The mean square radius and contact density of a donor with a central-cell attraction, for l = 0

One particle moves in the 3D continuum with H = −½∇² + V, where V = −1/r − exp(−r/2)/r. Its lowest state with angular momentum l = 0 is ψ, with energy E₀. Enclose the mean square radius ⟨r²⟩ and the contact density 2π|ψ(0)|², using trial functions that are exp(−κr) times a polynomial of n terms. Bounds are rounded outwards. Widths are taken from the printed bounds; other table entries, intermediate steps and diagnostics use unrounded values.

The bound τ is rounded up, except where it multiplies another number. The table's energies E and the margin after “within” are rounded up too.

The exponential is at most 1, so V ≥ −2/r, and the second l = 0 level is at least that Coulomb problem's, β = −1/2.

Take the radial trial function φ = g = exp(−2r). Averages over the density g²r² are [rᵏ exp(−μr)] = 32(k + 2)!/(4 + μ)^(k + 3). Hφ = hg, with h = 1/r − 2 − exp(−r/2)/r. So E = [h] = 2 − 2 − 128/81 = −128/81 ≈ −1.5802, and [h²] = 8 − 8 + 4 − 128/9 + 512/81 + 32/5 = 1012/405 ≈ 2.49877, which before rounding leaves the variance σ² ≈ 0.0015851. By Temple and Eckart, φ's angle to ψ has tan θ ≤ τ = σ/(β − E) = 0.039814/1.0802 ≈ 0.03686.

A small angle alone does not bound an unbounded A. But expanding ⟨ψ|A|φ⟩ about either state shows that their means differ by at most τ(Δ + Δ_ψ), where Δ and Δ_ψ are the standard deviations of A in φ and ψ. For A = r², φ has ⟨A⟩ = 3/4 = 0.75 and ⟨A²⟩ = 45/32, so Δ = 0.9186. The gap limits ψ's spread: Aψ's excited part has the energy ½⟨A′²⟩, so Δ_ψ² ≤ ⟨A′²⟩/(2(β − E)) = 1.851⟨r²⟩. The unknown X = ⟨r²⟩ then obeys X ≤ 0.7839 + 0.05015√X, so X ≤ 0.8296. From below, A ≥ 0 is enough (Weinhold): ⟨A⟩ ≥ ⟨ψ|A|φ⟩²/0.7500 ≥ (0.7500 − 0.03686×0.9186)²/(0.7500(1 + τ²)) ≈ 0.6828.

Schwinger's identity gives 2π|ψ(0)|² = ⟨V′⟩, so take A = V′ = 1/r² + (1/r² + 1/(2r)) exp(−r/2), which lies between 0 and 2/r² ≤ 16T by Hardy's inequality. For l = 0, the kinetic energy T obeys T/2 − 2/r ≥ −4, so T ≤ 2(H + 4). The error δ = φ − ψ cos θ has ‖δ‖² ≤ τ²/(1 + τ²) = 0.00136 and, by Temple, ⟨δ|H − E₀|δ⟩ = E − E₀ ≤ σ²/(β − E) = 0.00147. So ⟨δ|T|δ⟩ ≤ 2(0.00147 + 0.00136×2.420) ≈ 0.0095. In φ, ⟨A⟩ = 1288/81 ≈ 15.90, and since √⟨A⟩ is a norm, cos θ √⟨A⟩ in ψ is within 0.390 of 3.988. That gives [12.9, 19.2] for 2π|ψ(0)|².

Each row takes the round κ with the least τ, in a range set by a numerical estimate of ⟨r⟩, with round coefficients up to n = 2 and Ritz vectors beyond, all evaluated in exact rationals. The times leave out the search:
n | κ | ms | E | σ | τ | ⟨r²⟩ in φ | in ψ | ⟨V′⟩ in φ | in ψ
1 | 2 | 0.3 | −1.58024 | 0.0398 | 0.0369 | 0.7500 | [0.682, 0.830] | 15.90 | [12.9, 19.2]
2 | 2 | 0.7 | −1.58073 | 0.0349 | 0.0323 | 0.7649 | [0.704, 0.836] | 15.59 | [13.0, 18.5]
3 | 2 | 2 | −1.58100 | 0.00406 | 0.00376 | 0.7898 | [0.782, 0.799] | 15.42 | [15.10, 15.74]
4 | 2 | 3 | −1.58100 | 0.00132 | 0.00123 | 0.7896 | [0.7872, 0.7923] | 15.42 | [15.32, 15.53]
6 | 2 | 5 | −1.58100 | 5.13×10⁻⁵ | 4.75×10⁻⁵ | 0.78962 | [0.78952, 0.78973] | 15.4242 | [15.4202, 15.4282]
8 | 9/4 | 10 | −1.58100 | 1.61×10⁻⁶ | 1.49×10⁻⁶ | 0.7896200 | [0.7896171, 0.7896233] | 15.42417 | [15.42404, 15.42430]

The last intervals are 0.00079% and 0.0017% of their middles wide. Finite differences (uncertified) give ⟨r²⟩ = 0.7896 and 2π|ψ(0)|² = 15.42, and the rest of the spectrum from −0.24, so β keeps 81% of the gap. The worked φ's true tan θ is 0.021, against 0.037. For ⟨r²⟩, the true Δ_ψ is 0.982, against the last row's bound of 1.21. The worked φ's own value at the origin would give 16.00, and its ⟨V′⟩ is 15.90.